Weighted clusters for the mixed-spin (1/2, 1) XXZ model on the triangle-decorated triangular lattice, J = (1, −0.4), Δ = 1.5

Spins 1/2 (A sites) and 1 (B sites) sit on the infinite triangular lattice with an extra site joined to both ends of every bond. Its 2D cell has four sites (A, B1 to B3), and A(1,0) is A shifted by (1,0) cells. Each cell's nine bonds form two symmetry classes:
class 1, J₁ = 1: A–A(1,0), A–A(0,1), A–A(1,−1) (original bonds, making a connected net)
class 2, J₂ = −0.4: A–B1, A–B1(1,−1), A–B2, A–B2(0,1), A–B3, A–B3(−1,0) (making a connected net)
H = Σ J (SˣᵢSˣⱼ + SʸᵢSʸⱼ + Δ SᶻᵢSᶻⱼ) counts each bond once, with Δ = 1.5 and ħ = 1. Bound the ground-state energy per site, e.

Bounds are rounded outwards (lower ones down, upper ones up). Gaps and percentages come from the printed numbers.

Let t₁, t₂ be the means of ⟨SˣSˣ + SʸSʸ⟩ over each class and z₁, z₂ those of ⟨SᶻSᶻ⟩ over each class. Then e = 0.75 t₁ − 0.6 t₂ + 1.125 z₁ − 0.9 z₂. One bond splits by its total Sᶻ, with levels −0.875, 0.125, 0.375 in class 1; 0.15 ± √0.1025, −0.3 in class 2. Term by term, e ≥ −(3/4) × 0.875 − (3/2) × 0.3 > −1.1063.

Any state bounds e from above. These repeat a unit along the given cell vectors, perhaps with commuting or disjoint gates on top, so that interval arithmetic can evaluate them on the infinite lattice.
optimized unit | repeated by | e ≤
twelve unentangled spins | (1,1) (1,−2) | −0.3087
twelve spins with 27 commuting gates exp(−iθSᶻSᶻ), one a bond, in local axes | (1,1) (1,−2) | −0.3275
one 12-site and twelve 1-site clusters | (3,−3) (1,1) | −0.3188
one 12-site and twelve 1-site clusters joined by one 4-site and one 3-site gate | (3,−3) (1,1) | −0.3262

For Anderson's cluster bound, spread one cell's total couplings, 3 for t₁, −2.4 for t₂, 4.5 for z₁ and −3.6 for z₂, over the matching terms in a cluster, to make an operator W. Averaged over its symmetry copies, ⟨W⟩ = 4e in the ground state, so e ≥ λ/4 for its lowest eigenvalue λ. The weights can be tuned, and other terms added with weights that cancel over equivalent places, since neither changes that average. These are six of 50 clusters tried with tuned weights, each the best trade-off of bound and simplicity in its size range, except V, picked as a weaker contrast:
I, B1 with its two neighbours and two further sites: B1, A, A(−1,1), A(−1,0), A(0,1)
II, a class-2 bond with five of its eleven neighbours: A, B1, A(−1,1), A(−1,0), A(0,1), A(1,0), A(0,−1)
III, a class-1 triangle with four of its 24 neighbours: A, A(1,0), A(0,1), B2(0,1), A(−1,1), B3, B1(1,0)
IV, a class-1 triangle with seven of its 24 neighbours: A, A(1,0), A(0,1), B2(0,1), B3, B1(1,0), A(1,1), A(1,−1), A(2,0), A(2,−1)
V, a class-2 bond with eight of its eleven neighbours: A, B1, A(−1,1), A(1,−1), A(−1,0), A(0,1), A(1,0), A(0,−1), B2, B3
VI, a class-1 triangle with ten of its 24 neighbours: A, A(1,0), A(0,1), B2(0,1), B3, B1(1,0), A(1,1), A(1,−1), A(2,0), A(2,−1), A(−1,1), A(−1,0), A(−1,2)

The table has certified lower bounds on e, with the number of free weights in brackets. The gap is from a row's best bound to the best trial state's energy, relative to that energy's magnitude, 0.3275.
cluster | sites | bonds by class | equal weights | tuned weights | added one- and two-site terms | added three-site terms | gap | seconds
I | 5 | 5+2 | −0.6631 | −0.3833 (2) | none free | none free | 17% | 0.2
II | 7 | 9+2 | −0.5934 | −0.3813 (10) | −0.3811 (14) | −0.3811 (16) | 16% | 0.6
III | 7 | 5+6 | −0.4393 | −0.3726 (8) | −0.3705 (16) | −0.3686 (38) | 13% | 2
IV | 10 | 12+6 | −0.5517 | −0.3595 (16) | −0.3549 (34) | −0.3539 (82) | 8.1% | 23
V | 10 | 12+6 | −0.6208 | −0.3697 (6) | −0.3688 (8) | −0.3687 (10) | 13% | 2
VI | 13 | 18+6 | −0.5767 | −0.3559 (22) | −0.3518 (66)* | not run | 7.4% | 84
A * marks a search that stopped early. On VI, tuned weights close 89% of the gap from −0.5767 and added one- and two-site terms 1.6%.

Number the sites of V from 1 to 10. Each row's terms share its weight evenly.
for | terms | equal weight | mean in a ground state of that W | tuned weight
t₁ | 1–3, 1–7, 1–8 | 0.75 | 0.016 | 1.489
t₁ | 1–4, 1–5, 1–6 | 0.75 | −0.063 | 0.901
t₁ | 3–5, 3–6, 4–7, 4–8, 5–8, 6–7 | 1.5 | −0.125 | 0.61
t₂ | 1–2, 1–9, 1–10 | −1.2 | 0.010 | −1.206
t₂ | 2–3, 7–10, 8–9 | −1.2 | 0.017 | −1.194
z₁ | 1–3, 1–7, 1–8 | 1.125 | 0.228 | 3.383
z₁ | 1–4, 1–5, 1–6 | 1.125 | −0.228 | 0.677
z₁ | 3–5, 3–6, 4–7, 4–8, 5–8, 6–7 | 2.25 | −0.230 | 0.44
z₂ | 1–2, 1–9, 1–10 | −1.8 | 0.485 | −1.853
z₂ | 2–3, 7–10, 8–9 | −1.8 | 0.465 | −1.747
Equal weights let z₁ be −0.230 on 3–5 but 0.228 on the equivalent 1–3. Tuning gives these two terms the weights 0.073 and 1.1, and both means become −0.066 in a mixture of the tuned W's lowest states. For total Sᶻ = 3/2, 5/2, 7/2, 9/2, 11/2, W's lowest levels are −1.4783, −1.4784, −1.4786, −1.4202, −1.3260, and no other sector goes below the least of them. With these rounded weights, interval Cholesky factorization proves W ≥ −1.4787, so e ≥ −0.3697.

That optimum still tells apart operators that the lattice makes equivalent. Added terms equalize the set below, the best of up to four tried, using one of the two further free weights.
added terms | mean beforehand | weight
SˣSˣ + SʸSʸ on 3–7, 3–8, 7–8 | 0.127 | −0.13
SˣSˣ + SʸSʸ on 4–5, 4–6, 5–6 | 0.176 | 0.13
The ten earlier weights are now 1.41, 1, 0.59, −1.22, −1.18, 3.49, 0.56, 0.45, −1.84, −1.76. With this rounding, W ≥ −1.4756, so e ≥ −0.3689, a gain of 0.0008. The table's −0.3688 comes from a separate certificate, with all eight free weights tuned to seven decimals.

The best lower bound is the table's entry for VI with added one- and two-site terms, whose certificate isn't printed. So −0.3518 ≤ e ≤ −0.3275, which is 0.0188 to 0.0431 below the unentangled state's −0.3087.
uncertified mean | optimum of cluster VI | best trial state | difference × coefficient in e
t₁ | −0.1061 | −0.0843 | 0.0164
t₂ | 0.1189 | 0.1059 | 0.0078
z₁ | −0.0705 | −0.0716 | −0.0012
z₂ | 0.1349 | 0.1336 | 0.0012
The last column adds up to 0.0242, which differs from cluster VI's gap of 0.0243 owing to rounding.

Retuning cluster IV, without added terms, at other values of Δ gives these bounds, beside its uncertified means:
Δ | e ≥ | t₁ | t₂ | z₁ | z₂
0 | −0.2738 | −0.11 | 0.32 | −0.03 | −0.10
0.5 | −0.2695 | −0.14 | 0.26 | −0.05 | −0.02
1 | −0.2991 | −0.12 | 0.18 | −0.06 | 0.09
2 | −0.4294 | −0.11 | 0.09 | −0.07 | 0.15
2.5 | −0.5037 | −0.11 | 0.07 | −0.08 | 0.16
3.5 | −0.6580 | −0.11 | 0.05 | −0.08 | 0.16
Used as a trial state at another Δ, the original ground state has energy e + (0.75 z₁ − 0.6 z₂)(Δ − 1.5), which can't be below that row's bound. Since e ≤ −0.3275, Δ = 3.5 gives 0.75 z₁ − 0.6 z₂ ≥ (−0.6580 + 0.3275)/2 ≥ −0.166 and Δ = 0.5 gives 0.75 z₁ − 0.6 z₂ ≤ (−0.2695 + 0.3275)/(−1) ≤ −0.058.